A one-dimensional atom A₂B₂C with contact forces

The real line holds two bosons A of mass 1 and charge −1, two bosons B of mass 9 and charge −1 and a fixed centre C of charge 4. H = Σpᵢ²/2mᵢ + Σgᵢⱼδ(xᵢ − xⱼ) over ten pairs (ħ = 1), with the charges' products g(AA) = 1, g(AB) = 1, g(AC) = −4, g(BB) = 1 and g(BC) = −4. Is A₂B₂C stable, and where is the bottom E of its spectrum?

Decimal bounds, including those on the margin of stability, are rounded outwards (lower ones down, upper ones up). Percentages come from the printed bounds.

A pair of reduced mass μ has the cusp exp(−κ|x|), with κ = −μg: κ(AA) = −1 × 1/2 = −1/2, κ(AB) = −1 × 9/10 = −9/10, κ(AC) = 4 × 1 = 4, κ(BB) = −1 × 9/2 = −9/2 and κ(BC) = 4 × 9 = 36. So AC is bound at −½ × 4 × 4 = −8 and BC is bound at −½ × 36 × 4 = −72.

Share each particle's kinetic energy equally among its attractive pairs (one for A, one for B), which then have reduced masses μ(AC) = 1 and μ(BC) = 9. Dropping the AA, AB and BB repulsion leaves E ≥ −Σμg²/2 = −160.

Barta: E is at least the least Hψ/ψ of any positive ψ. The product ψ of the ten cusps cancels every δ, and decays in each gap at the rate a = Σκ of the pairs spanning it. With vᵢ = −∂ᵢ ln ψ/mᵢ, the 16 orderings up to reflection have
ordering | a | v | Hψ/ψ = −Σ½mv² | probability, rounded to sum to 1
AABBC | 17/10, 22/5, 377/10, 80 | −17/10, −27/10, −37/10, −47/10, 0 | −1661/10 | 0.0758
AABCB | 17/10, 22/5, 377/10, 297/10 | −17/10, −27/10, −37/10, 0, 33/10 | −1157/10 | 0.2042
AACBB | 17/10, 22/5, 342/5, 297/10 | −17/10, −27/10, 0, 43/10, 33/10 | −1373/10 | 0.1126
ABABC | 17/10, 166/5, 377/10, 80 | −17/10, −7/2, −9/2, −47/10, 0 | −1661/10 | 0.0101
ABACB | 17/10, 166/5, 377/10, 297/10 | −17/10, −7/2, −9/2, 0, 33/10 | −1157/10 | 0.0271
ABBAC | 17/10, 166/5, 737/10, 80 | −17/10, −7/2, −9/2, −63/10, 0 | −8377/50 | 0.0051
ABBCA | 17/10, 166/5, 737/10, 17/10 | −17/10, −7/2, −9/2, 0, 17/10 | −7457/50 | 0.2419
ABCAB | 17/10, 166/5, 166/5, 297/10 | −17/10, −7/2, 0, 7/2, 33/10 | −1117/10 | 0.0307
ABCBA | 17/10, 166/5, 166/5, 17/10 | −17/10, −7/2, 0, 7/2, 17/10 | −5657/50 | 0.2685
ACABB | 17/10, 737/10, 342/5, 297/10 | −17/10, 0, 53/10, 43/10, 33/10 | −1477/10 | 0.0067
ACBAB | 17/10, 737/10, 166/5, 297/10 | −17/10, 0, 9/2, 7/2, 33/10 | −1477/10 | 0.0138
BAABC | 297/10, 166/5, 377/10, 80 | −33/10, −7/2, −9/2, −47/10, 0 | −8233/50 | 0.0006
BAACB | 297/10, 166/5, 377/10, 297/10 | −33/10, −7/2, −9/2, 0, 33/10 | −5713/50 | 0.0016
BABAC | 297/10, 166/5, 737/10, 80 | −33/10, −7/2, −9/2, −63/10, 0 | −1661/10 | 0.0003
BACAB | 297/10, 166/5, 166/5, 297/10 | −33/10, −7/2, 0, 7/2, 33/10 | −5513/50 | 0.0009
BBAAC | 297/10, 342/5, 737/10, 80 | −33/10, −43/10, −53/10, −63/10, 0 | −1661/10 | 0.0001
The least value, in ABBAC, proves E ≥ −8377/50 = −167.5400. The probabilities go as 1/Πa, halved for ABCBA and BACAB with no separate mirror image, and averaging with their unrounded values gives E ≤ −130.7056.

The v need not be a gradient. Squaring ∂ᵢ + mᵢvᵢ proves E ≥ −max Σ½mv² whenever the separation speeds of two neighbours, before and after their exchange, add up to at least −2g: −2 for AA, −2 for AB, 8 for AC, −2 for BB and 8 for BC. The centre C keeps v = 0. The optimum rounds to this, with v reversed and negated in mirror images.
ordering | v | Σ½mv²
AABBC | −1.25, −2.25, −3.24, −4.24, 0 | 131.4509
AABCB | −1.45, −2.45, −3.77, 0, 3.76 | 131.62975
AACBB | −1.46, −2.46, 0, 4.23, 3.23 | 131.5577
ABABC | −1.47, −3.1, −4.11, −4.17, 0 | 131.02155
ABACB | −1.63, −3.51, −4.19, 0, 3.83 | 131.557
ABBAC | −1.47, −3.01, −4.01, −5.95, 0 | 131.9126
ABBCA | −1.78, −3.24, −4.24, 0, 2.05 | 131.82385
ABCAB | −1.78, −3.82, 0, 3.81, 3.56 | 131.53925
ABCBA | −2.01, −3.76, 0, 3.76, 2.01 | 131.2785
ACABB | −1.82, 0, 5.54, 4.03, 3.03 | 131.4001
ACBAB | −1.85, 0, 4.18, 3.69, 3.15 | 131.79635
BAABC | −2.97, −3.34, −4.34, −4.13, 0 | 131.4457
BAACB | −3.29, −3.41, −4.41, 0, 3.87 | 131.6426
BABAC | −2.88, −3.34, −3.94, −6.15, 0 | 131.67005
BACAB | −3.63, −3.59, 0, 3.59, 3.63 | 131.4802
BBAAC | −2.78, −3.78, −5.18, −6.18, 0 | 131.588
In ABBCA, for instance, AB has −1.46 − 0.54 = −2 with BABCA, BB has 2 × (−1) = −2, BC has 4.24 + 3.76 = 8 with ABCBA and CA has 2.05 + 5.95 = 8 with ABBAC. Hence E ≥ −131.9126.

For an upper bound, let the rate in a gap depend freely on the two groups that it separates: a = 1.8 for A–AB₂C, 31.1 for B–A₂BC, 76.9 for C–A₂B₂, 4.3 for A₂–B₂C, 34.2 for AB–ABC, 72.3 for AC–AB₂, 68.3 for B₂–A₂C and 37.9 for BC–A₂B.
ordering | probability, rounded to sum to 1 | v | Σ½mv² | contacts Σga
AABBC | 0.0850 | −1.8, −2.5, −56/15, −13/3, 0 | 152.0 | 1.8 + 4.3 + 37.9 − 307.6 = −263.6
AABCB | 0.2101 | −1.8, −2.5, −56/15, 0, 311/90 | 121.2 | 1.8 + 4.3 − 151.6 − 124.4 = −269.9
AACBB | 0.1166 | −1.8, −2.5, 0, 62/15, 311/90 | 135.4 | 1.8 − 17.2 − 273.2 + 31.1 = −257.5
ABABC | 0.0107 | −1.8, −3.6, −3.7, −13/3, 0 | 151.3 | 1.8 + 34.2 + 37.9 − 307.6 = −233.7
ABACB | 0.0264 | −1.8, −3.6, −3.7, 0, 311/90 | 120.5 | 1.8 + 34.2 − 151.6 − 124.4 = −240
ABBAC | 0.0056 | −1.8, −3.6, −127/30, −4.6, 0 | 151.2 | 1.8 + 34.2 + 72.3 − 307.6 = −199.3
ABBCA | 0.2392 | −1.8, −3.6, −127/30, 0, 1.8 | 142.2 | 1.8 + 34.2 − 289.2 − 7.2 = −260.4
ABCAB | 0.0293 | −1.8, −3.6, 0, 3.1, 311/90 | 118.5 | 1.8 − 136.8 − 136.8 + 31.1 = −240.7
ABCBA | 0.2529 | −1.8, −3.6, 0, 3.6, 1.8 | 119.9 | 1.8 − 136.8 − 136.8 + 1.8 = −270
ACABB | 0.0069 | −1.8, 0, 4, 62/15, 311/90 | 140.2 | −7.2 − 289.2 + 68.3 + 31.1 = −197
ACBAB | 0.0138 | −1.8, 0, 127/30, 3.1, 311/90 | 140.8 | −7.2 − 289.2 + 34.2 + 31.1 = −231.1
BAABC | 0.0006 | −311/90, −3.1, −3.7, −13/3, 0 | 149.9 | 31.1 + 34.2 + 37.9 − 307.6 = −204.4
BAACB | 0.0015 | −311/90, −3.1, −3.7, 0, 311/90 | 119.1 | 31.1 + 34.2 − 151.6 − 124.4 = −210.7
BABAC | 0.0003 | −311/90, −3.1, −127/30, −4.6, 0 | 149.8 | 31.1 + 34.2 + 72.3 − 307.6 = −170
BACAB | 0.0009 | −311/90, −3.1, 0, 3.1, 311/90 | 117.1 | 31.1 − 136.8 − 136.8 + 31.1 = −211.4
BBAAC | 0.0002 | −311/90, −62/15, −4, −4.6, 0 | 149.2 | 31.1 + 68.3 + 72.3 − 307.6 = −135.9
The unrounded entries give E ≤ −130.9917, and sums of 3, 8 and 24 such functions, with identical particles told apart and then symmetrized, give −131.1009, −131.1684 and −131.2027 (3.0 s).

Against E ≤ −131.2027, relative gaps are 22% for shared kinetic energy, 28% for Barta and 0.27% for the unrounded v, whose bound is −131.5592 (40 ms). Dropping the AA repulsion lowers that to −132.471. Dropping the AB repulsion lowers that to −141.849. Dropping the BB repulsion lowers that to −147.811. Uncertified, the optimum's multipliers (and the trial state) give probability 0.218 (0.243) to ABCBA, 0.227 (0.237) to ABBCA and 0.224 (0.213) to AABCB, the trial state's three likeliest orderings, while ⟨δ⟩ is 0.72 (0.82) for AA, 1.78 (1.82) for AB, 2.04 (2.06) for AC, 14.56 (15.14) for BB and 33.65 (33.66) for BC.

The same bound on the fragments gives thresholds of at least −130.0796 for A + AB₂C, at least −127.6901 for A₂ + B₂C, at least −80.2517 for B + A₂BC, at least −76.8094 for AB + ABC, −72 for BC + A₂B, at least −14.1878 for B₂ + A₂C, −8 for AC + AB₂ and 0 for C + A₂B₂. So A₂B₂C is stable, by at least 1.1231, or about 0.86% of |E|.